The spin of seven strongly repelling electrons on a wheel with 7 spokes

The eight sites have one orbital each, and the 14 bonds are 1–2–…–8, 1–7, 1–8, 2–8, 3–8, 4–8, 5–8 and 6–8. The Hamiltonian is H = −t Σ hᵢⱼ + U Σ nᵢ↑nᵢ↓, where hᵢⱼ = Σσ (c†ᵢσ cⱼσ + h.c.) hops along a bond. Here t = −1, so energies are in units of |t|.

This finite Hubbard model holds seven electrons, and E(S) is its lowest energy with total spin S. Which spin does the ground state have at large U, and from which U on can that be proved?

Each U that suffices for the proof is rounded up, and any U up to which a trial state wins is rounded down. Ratios come from the printed numbers.

The one-electron levels are −1.828427, −1.801938 (twice), −0.445042 (twice), 1.246980 (twice) and 3.828427. The fully polarized state fills the lowest seven, for an energy of −3.8284 at any U. There is one hole, and the product of the matrix elements −t is positive around every loop, so Nagaoka's theorem puts that state among the lowest at U = ∞. Let T be the hopping, P project on states with no doubly occupied site, and Q = 1 − P. At U = ∞ only PTP is left.

S | multiplets in P | in Q | lowest of T | lowest of PTP
1/2 | 112 | 2240 | −11.3096 | −3.6262
3/2 | 112 | 1232 | −9.9528 | −3.6575
5/2 | 48 | 168 | −6.9038 | −3.7309
7/2 | 8 | 0 | −3.8284 | −3.8284

The octet wins at U = ∞, and since that state feels no repulsion, its energy E* ≈ −3.8284 is an upper bound at every U. For another spin, let γ be the height of PTP above E*, and κ the depth of T below E*, so that Q(H − E*)Q ≥ U − κ. With B = QTP, the Schur complement shows that this spin lies above E* once U > κ + ‖B(PTP − E*)⁻¹B†‖, and more crudely once U > κ + ‖B‖²/γ. For S = 1/2 the crude value is about 7.4812 + 29.14/0.2022. Keeping all of QHQ gives the exact U at which the spin passes E*. Each value is rounded up and verified (6.6 s in all), and covers every larger U.

S | κ | γ | ‖B‖² | U that suffices: crude | with the resolvent | with all of QHQ
1/2 | 7.4812 | 0.2022 | 29.14 | 152 | 58.4 | 49.7
3/2 | 6.1244 | 0.1709 | 24.99 | 153 | 53.6 | 46.2
5/2 | 3.0754 | 0.0975 | 17.77 | 186 | 49.1 | 44.7

So the ground state is an octet for every U ≥ 49.7. The crude test asks for 3.7 times that, and the resolvent for 1.18 times. The limit is set by S = 1/2, although S = 5/2 comes closer at U = ∞. A trial state with S = 1/2 beats E* at U = 49.6 and below. Uncertified values of E(S) − E*, for the spins that depend on U, are:

U | S = 1/2 | S = 3/2 | S = 5/2
1 | −6.026 | −4.949 | −2.414
2 | −4.785 | −3.976 | −1.854
5 | −2.347 | −2.020 | −0.852
10 | −0.967 | −0.750 | −0.359
20 | −0.298 | −0.229 | −0.124
50 | 0.001 | 0.013 | 0.011
100 | 0.102 | 0.092 | 0.054

Other electron numbers N < 8 go the same way.

N | E* | other S | κ | γ | ‖B‖² | U with the resolvent | with all of QHQ
2 | −3.6304 (S = 1) | 0 | 0.0265 | 0.3417 | 17.66 | 3.72 | 0.06
3 | −5.4323 (S = 3/2) | 1/2 | 0.0265 | 0.5132 | 18.58 | 3.81 | 0.06
4 | −6.1078 (S = 1) | 0 | 1.1529 | 0.3756 | 24.85 | 12.1 | 7.93
4 | the same | 2 | −0.2305 | 0.2305 | 0.00 | 0 | 0
5 | −6.3224 (S = 5/2) | 1/2 | 2.7403 | 0.3392 | 25.23 | 28.2 | 23.4
5 | the same | 3/2 | 1.3834 | 0.2819 | 19.50 | 13.3 | 9.73
6 | −5.2561 (S = 2) | 0 | 5.6085 | 0.3312 | 29.25 | 48.9 | 41.6
6 | the same | 1 | 4.2516 | 0.1962 | 25.60 | 60.4 | 54.6
6 | the same | 3 | −0.1807 | 0.1807 | 0.00 | 0 | 0